Energy bounds for the spin-½ Heisenberg chain with bonds from the substitution A → ABBB, B → AA

An infinite chain has spins Sₙ of length ½ (ħ = 1). A bond of type A adds Sₙ·Sₙ₊₁ to H, and one of type B adds 0.75 Sₙ·Sₙ₊₁. The letters are those of the infinite word that A → ABBB, B → AA generates. Bound the ground-state energy per site, e.

Bounds are rounded outwards (lower ones down, upper ones up). Gaps come from the printed bounds.

The word begins ABBBAAAAAAABBBABBBABBBAB. The letter counts transform by [[1, 2], [3, 0]], with leading eigenvalue 3, so A and B have frequencies 1/2 and 1/2. Counting longer words in the substituted ones gives theirs likewise. Share each term equally among the windows of three spins that hold it. H is the sum of the windows' operators, so e is at least the mean of their lowest levels.

bonds | frequency | operator | lowest level
AA | 1/3 | 0.5 S₁·S₂ + 0.5 S₂·S₃ | −0.5
AB | 1/6 | 0.5 S₁·S₂ + 0.375 S₂·S₃ | −(7 + 2√13)/32 ≈ −0.4441
BA | 1/6 | 0.375 S₁·S₂ + 0.5 S₂·S₃ | −(7 + 2√13)/32 ≈ −0.4441
BB | 1/3 | 0.375 S₁·S₂ + 0.375 S₂·S₃ | −0.375

So e ≥ −0.4397.

On five spins equal shares give −0.4238. Shares may depend on the word, if they still add up along the chain. These optimized and rounded ones do better:

bonds | frequency | operator | lowest level
AAAA | 2/9 | 0.16 S₁·S₂ + 0.34 S₂·S₃ + 0.34 S₃·S₄ + 0.16 S₄·S₅ | −0.4672
AAAB | 1/18 | 0.16 S₁·S₂ + 0.32 S₂·S₃ + 0.38 S₃·S₄ + 0.17 S₄·S₅ | −0.4826
AABB | 1/18 | 0.18 S₁·S₂ + 0.38 S₂·S₃ + 0.32 S₃·S₄ + 0.17 S₄·S₅ | −0.4919
ABBB | 1/6 | 0.08 S₁·S₂ + 0.16 S₂·S₃ + 0.2 S₃·S₄ + 0.09 S₄·S₅ | −0.2486
BAAA | 1/18 | 0.18 S₁·S₂ + 0.38 S₂·S₃ + 0.32 S₃·S₄ + 0.16 S₄·S₅ | −0.4868
BABB | 1/9 | 0.18 S₁·S₂ + 0.42 S₂·S₃ + 0.3 S₃·S₄ + 0.17 S₄·S₅ | −0.5064
BBAA | 1/18 | 0.18 S₁·S₂ + 0.32 S₂·S₃ + 0.38 S₃·S₄ + 0.18 S₄·S₅ | −0.4972
BBAB | 1/9 | 0.18 S₁·S₂ + 0.32 S₂·S₃ + 0.42 S₃·S₄ + 0.19 S₄·S₅ | −0.5228
BBBA | 1/6 | 0.1 S₁·S₂ + 0.2 S₂·S₃ + 0.16 S₃·S₄ + 0.08 S₄·S₅ | −0.2528

So e ≥ −0.4106.

From above, cut the chain into blocks in symmetrized ground states, so that cut bonds average to zero. For example, open blocks have ground energies −0.750 for A, −0.563 for B, −1.616 for AAA, −1.448 for AAB, −1.385 for ABB, −1.286 for BAB and −1.212 for BBB. Optimized cuts give e ≤ −0.343 for blocks of up to 2 spins, −0.365 for 4, −0.374 for 6, −0.378 for 8, −0.382 for 10, −0.383 for 12 and −0.385 for 14. With up to six, the main blocks are ABBBA (33% of the spins), AAAAA (22%) and BBABB (22%). After 6 substitutions A and B become blocks of 862 and 596 spins that tile the chain with the frequencies of A and B. On them, matrix-product states of bond dimension 16 have energies of at most −341.46 and −230.77, so the mean energy over the mean length gives e ≤ −0.3924.

In the optimized lower bounds below, each window may pass to the next any operator on their common spins, which can beat the shares printed above. A gap is the distance to −0.3924, as a fraction of |e| ≈ 0.3924.

spins | words | equal shares | gap | optimized | gap | time
3 | 4 | −0.4397 | 12% | −0.4397 | 12% | 0.1 s
4 | 7 | −0.473 | 21% | −0.439 | 12% | 0.4 s
5 | 9 | −0.4238 | 8.0% | −0.4104 | 4.6% | 0.7 s
6 | 11 | −0.438 | 12% | −0.4104 | 4.6% | 0.9 s
7 | 13 | −0.416 | 6.0% | −0.4016 | 2.3% | 1 s
8 | 16 | −0.4233 | 7.9% | −0.4013 | 2.3% | 9 s

Hence −0.4013 ≤ e ≤ −0.3924. The lower bound comes from the optimized windows of eight spins in this table, by a separate certificate that is not printed.